Certified correlations of the spin-(½, 3/2, 3/2) Heisenberg distorted diamond chain

Each cell n ∈ ℤ has spins aₙ, bₙ and cₙ of lengths ½, 3/2 and 3/2 (ħ = 1), and

H = Σₙ [aₙ·bₙ + cₙ·aₙ₊₁ − 0.25 bₙ·cₙ + 0.5 (aₙ·cₙ + bₙ·aₙ₊₁)].

Bound the mean of O = aₙ·cₙ, averaged over n, in every ground state, and then other correlations.

Bounds, including those on probabilities, are rounded outwards (lower ones down, upper ones up). Widths and probabilities come from the printed bounds.

The spectrum of O runs from −1.25 to 0.75. A matrix-product state of bond dimension χ = 16 has energy at most U = −3.2134 per cell. A ground state of H is a trial state for H + tΣₙO, so if that operator's energy is at least L(t), then t⟨O⟩ ≥ L(t) − U.

For t = 0.25, that operator is the sum of the translates of

K = a₂·b₂ + c₁·a₂ − 0.39 b₁·c₁ + 0.14 b₂·c₂ + 0.75 a₂·c₂ + 0.5 b₁·a₂.

The lowest sectors of K begin at −3.287 for total spin 7/2, −3.422 for 9/2 and −3.4311 for 11/2. So ⟨O⟩ ≥ (−3.432 + 3.2134)/0.25 ≥ −0.875.

For t = −0.25, take

K = a₂·b₂ + c₁·a₂ + 0.1 b₁·c₁ − 0.35 b₂·c₂ + 0.25 a₂·c₂ + 0.5 b₁·a₂.

The lowest sectors of K begin at −2.945 for total spin 7/2, −3.022 for 9/2 and −3.0411 for 11/2. So ⟨O⟩ ≤ (−3.042 + 3.2134)/(−0.25) ≤ −0.685.

Averaged over translations, any state's density matrix on the consecutive sites b₁, c₁, a₂, b₂, c₂, a₃, b₃ (written b₁…b₃) has equal marginals on its first and last four spins. Minimizing the energy over all such matrices, at round values of t picked with hindsight from the optimization below, gives:

t | L(t) | ⟨O⟩
−0.5 | −2.862 | ≤ −0.702
−0.2 | −3.0673 | ≤ −0.730
−0.1 | −3.1415 | ≤ −0.719
0.1 | −3.2985 | ≥ −0.851
0.2 | −3.3808 | ≥ −0.837
0.5 | −3.642 | ≥ −0.858

With t optimized for each side, and shown rounded, the interval closes as follows. Each row rests on separate certificates, which are not printed. Widths are fractions of the operator's spectral range.

best cluster tried of each length, by L(0) | L(0) | best t (lower, upper) | ⟨O⟩ | width | time
a₁…a₂ | −3.633 | 5.1, −1.138 | −1.225 to −0.174 | 53% | 0.3 s
b₁…c₂ | −3.229 | 0.34, −0.328 | −0.867 to −0.693 | 8.7% | 0.2 s
a₁…c₂ | −3.225 | 0.31, −0.27 | −0.865 to −0.711 | 7.7% | 0.5 s
b₁…b₃ | −3.2186 | 0.204, −0.19 | −0.837 to −0.730 | 5.4% | 4 s

Without any U, b₁…b₃ allows −1.25 to 0.75; with U = −2.812 (χ = 1), −1.151 to −0.245; with U = −3.175 (χ = 2), −0.929 to −0.626.

The same method bounds other means. The last two columns, from the density matrix that gives L(0) and from the trial state, are uncertified.

operator | spectral range | proved on b₁…b₃ | width | at L(0) | trial state
aₙ·bₙ | 2 | −0.981 to −0.887 | 4.7% | −0.936 | −0.938
bₙ·cₙ | 6 | 2.210 to 2.243 | 0.55% | 2.230 | 2.229
aₙ·cₙ | 2 | −0.837 to −0.730 | 5.4% | −0.785 | −0.780
(bₙ·cₙ)² | 13.5 | 5.004 to 5.054 | 0.37% | 5.033 | 5.032
cₙ·bₙ₊₁ | 6 | 2.211 to 2.248 | 0.62% | 2.239 | 2.227
aₙ·aₙ₊₁ | 1 | 0.190 to 0.236 | 4.6% | 0.225 | 0.208
bₙ·bₙ₊₁ | 6 | 2.158 to 2.224 | 1.1% | 2.199 | 2.184
aₙ·bₙ₊₁ | 2 | −0.697 to −0.578 | 6.0% | −0.639 | −0.629
bₙ·cₙ₊₁ | 6 | 2.125 to 2.236 | 1.9% | 2.196 | 2.160

These averages over n have consequences. The spins aₙ and bₙ are entangled for at least some n, as −0.887 < −0.75, the limit for separable states. The spins aₙ and cₙ add up to 1 with mean probability 74.0 to 79.4%.